Error bounds on the inverse-distance sum at B in OB₂

OB₂ is linear, in the order B–O–B along z. It has B–O = 1.32 Å. Ĥ is the Coulomb Hamiltonian of 10 electrons (8 more are frozen) in 10 orbitals: 2σu² 1πu⁴ 4σg² 3σu² of Hartree–Fock (RHF) in cc-pVDZ, and the lowest 5 of the 6 virtual combinations closest to the STO-3G space. Its rounded integrals define a finite-basis problem, not the continuum one. Energies are in mEh, with totals counted from E(RHF) = −124.177 Eh. The Fock levels are 2σu −932 (66% on O), 1πu −663 (83% on O), 4σg −415 (98% on B), 3σu −385 (96% on B), 1πg 145 (100% on B), 2πu 275 (83% on B) and 5σg 527 (74% on B). Percentages are uncertified weights of orbitals on sets of like atoms and, below, of vectors in excitations i → a of the RHF determinant (only the largest are listed).

ψ is the lowest of 2552 ¹Ag states (in D₂h), and A is the inverse-distance sum at B, Σ1/r over the active electrons, with r measured from the B nucleus, averaged over the 2 such atoms (in a₀⁻¹). Operators are projected on these states. Enclose ⟨A⟩ in ψ from the means E, a and standard deviations σ, Δ of Ĥ, A in trial states φ: Ritz vectors in the Hartree–Fock determinant's Krylov spaces. A sharp floor under the second level may be used. Bounds are rounded outwards. Widths are taken from the printed bounds; other table entries, intermediate steps and diagnostics use unrounded values.

As an exception, ratios quoted in the text come from the printed numbers. Bounds on sin θ are rounded up, and the worst-case cos θ down.

The one-electron matrix of A has the rounded eigenvalues 0.3751 (×2), 0.4121, 0.4203, 0.4728 (×2), 0.4796 (×2), 0.4861, 0.5089. Filling the unrounded ones from either end with 5 pairs gives A₋ = 4.11 ≤ A ≤ A₊ = 4.854. Shell by shell, RHF gives 2×0.4844 (2σu) + 4×0.3801 (1πu) + 2×0.4211 (4σg) + 2×0.4137 (3σu) ≈ 4.159. The determinant's Δ² = 4×0.0216² (1πu → 2πu) + 2×0.00856² (4σg → 5σg) ≈ 0.0449², and its σ² = 279² is 32% 1πu² → 2πu², 15% 4σg 3σu → 1πg 2πu and 7.6% 2σu 1πu → 1πg 5σg. The second ¹Ag level (39% 3σu² → 1πg²), rounded down, is β = 218. A verified Cholesky factorization of Ĥ − β plus a rank-one term proves that only ψ lies below it (this step needs the whole matrix, and is not timed below).

Write ψ = φ cos θ + χ sin θ, with χ ⊥ φ. Any admixture of levels above β adds to the spread of φ's energy, so (Temple, Eckart) tan θ ≤ σ/(β − E), which for Krylov 2 is 160.2/(218 + 54.9): at worst, sin θ = 0.507 and cos θ = 0.8619. If B ⪰ 0 has mean b in φ, Cauchy–Schwarz gives ⟨B⟩ ≥ ⟨ψ|B|φ⟩²/b ≥ (b cos θ − Δ sin θ)²/b for a positive bracket (Weinhold). Here a = 4.1641 and Δ = 0.04919. For B = A − 4.11 the bracket is 0.0541×0.8619 − 0.04919×0.507 = 0.0217, so ⟨A⟩ ≥ 4.11 + 0.0217²/0.0541 ≈ 4.118. For B = 4.854 − A the bracket is 0.6899×0.8619 − 0.04919×0.507 = 0.5697, so ⟨A⟩ ≤ 4.854 − 0.5697²/0.6899 ≈ 4.39.

The same steps for each trial state, with the milliseconds taken to find it, give:
φ | dimension | ms | E | σ | a | Δ | sin θ ≤ | lower | upper
RHF | 1 | <0.1 | 0.0 | 279 | 4.1590 | 0.0449 | 0.789 | A₋ | 4.633
Krylov 2 | 2 | 11 | −54.9 | 160 | 4.1641 | 0.0492 | 0.507 | 4.118 | 4.383
Krylov 4 | 4 | 21 | −72.8 | 82.3 | 4.1713 | 0.0547 | 0.273 | 4.141 | 4.251
Krylov 6 | 6 | 31 | −75.6 | 28.9 | 4.1737 | 0.0569 | 0.0980 | 4.162 | 4.192
Krylov 8 | 8 | 39 | −75.9 | 10.2 | 4.1742 | 0.0575 | 0.0347 | 4.1701 | 4.1790
Krylov 12 | 12 | 57 | −76.0 | 1.45 | 4.1742 | 0.0576 | 0.00493 | 4.1736 | 4.1749
Krylov 16 | 16 | 78 | −76.0 | 0.381 | 4.17421 | 0.0576 | 0.00130 | 4.17405 | 4.17436
Krylov 24 | 24 | 110 | −76.0 | 0.00959 | 4.1742090 | 0.0576 | 3.27×10⁻⁵ | 4.1742052 | 4.1742128

The RHF value, 4.1590061999, is first excluded by Krylov 6, and Krylov 24 proves that correlation in this space raises ⟨A⟩ by 0.0151990 to 0.0152067 a₀⁻¹. The width at Krylov 24 is 0.050% of 0.0152, the distance from RHF's 4.1590 to the uncertified true 4.1742.

Diagonalization (uncertified) gives E₀ = −75.96 and ⟨A⟩ = 4.1742091, and locates the slack. For some of the trial states, the table compares the bound on sin θ that an exact E₀ would allow with the true value, and then shows what the error χ is made of and how much it changes ⟨A⟩:
φ | E − E₀ | Eckart's √((E − E₀)/(β − E₀)) | true sin θ | χ | unsigned cosine of χ and (A − a)φ | linear term, sin 2θ ⟨χ, Aφ⟩ | ⟨A⟩ − a
Krylov 2 | 21 | 0.27 | 0.17 | 78% doubles | 0.39 | 0.0064 | 0.010
Krylov 4 | 3.1 | 0.11 | 0.057 | 65% doubles | 0.39 | 0.0024 | 0.0029
Krylov 6 | 0.37 | 0.036 | 0.019 | 69% doubles | 0.20 | 0.00043 | 0.00048
Krylov 8 | 0.051 | 0.014 | 0.0075 | 68% doubles | 0.032 | 2.7×10⁻⁵ | 3.5×10⁻⁵
Krylov 12 | 0.0013 | 0.0022 | 0.0015 | 89% doubles | 0.053 | −9.5×10⁻⁶ | −9.2×10⁻⁶

At Krylov 4, the bound on sin θ is 4.8 times the truth: it allows for an error only 294 above E₀, while the root-mean-square excitation is 1430.

With Krylov 24's sin θ ≤ 3.27×10⁻⁵, other observables are bounded too:
observable | range | RHF | a | Δ | lower | upper
spatial extent, Σr² over the 10 active electrons, about the centre of nuclear charge (in a₀²) | [43.1, 123.1] | 78.4384 | 77.79920 | 7.20 | 77.79872 | 77.79967
kinetic energy, ½Σp² over the 10 active electrons (in Eh) | [9.9, 24.9] | 16.4738 | 16.44908 | 1.81 | 16.44896 | 16.44921

Varying B–O, with new orbitals, Krylov 24 gives:
B–O | β − E | σ | sin θ ≤ | range | a | Δ | lower | upper
1.10 Å | 308 | 0.00581 | 1.89×10⁻⁵ | [4.456, 5.176] | 4.6417897 | 0.0439 | 4.6417880 | 4.6417914
1.32 Å | 294 | 0.00959 | 3.27×10⁻⁵ | [4.11, 4.854] | 4.1742090 | 0.0576 | 4.1742052 | 4.1742128
1.50 Å | 288 | 0.0202 | 7.01×10⁻⁵ | [3.85, 4.695] | 3.898844 | 0.0694 | 3.898834 | 3.898854
1.80 Å | 258 | 0.0164 | 6.37×10⁻⁵ | [3.5, 4.53] | 3.565142 | 0.0813 | 3.565131 | 3.565153
2.10 Å | 179 | 0.0387 | 0.000217 | [3.26, 4.41] | 3.324731 | 0.0890 | 3.324692 | 3.324770

So ⟨A⟩ falls at each step from 1.10 Å to 2.10 Å.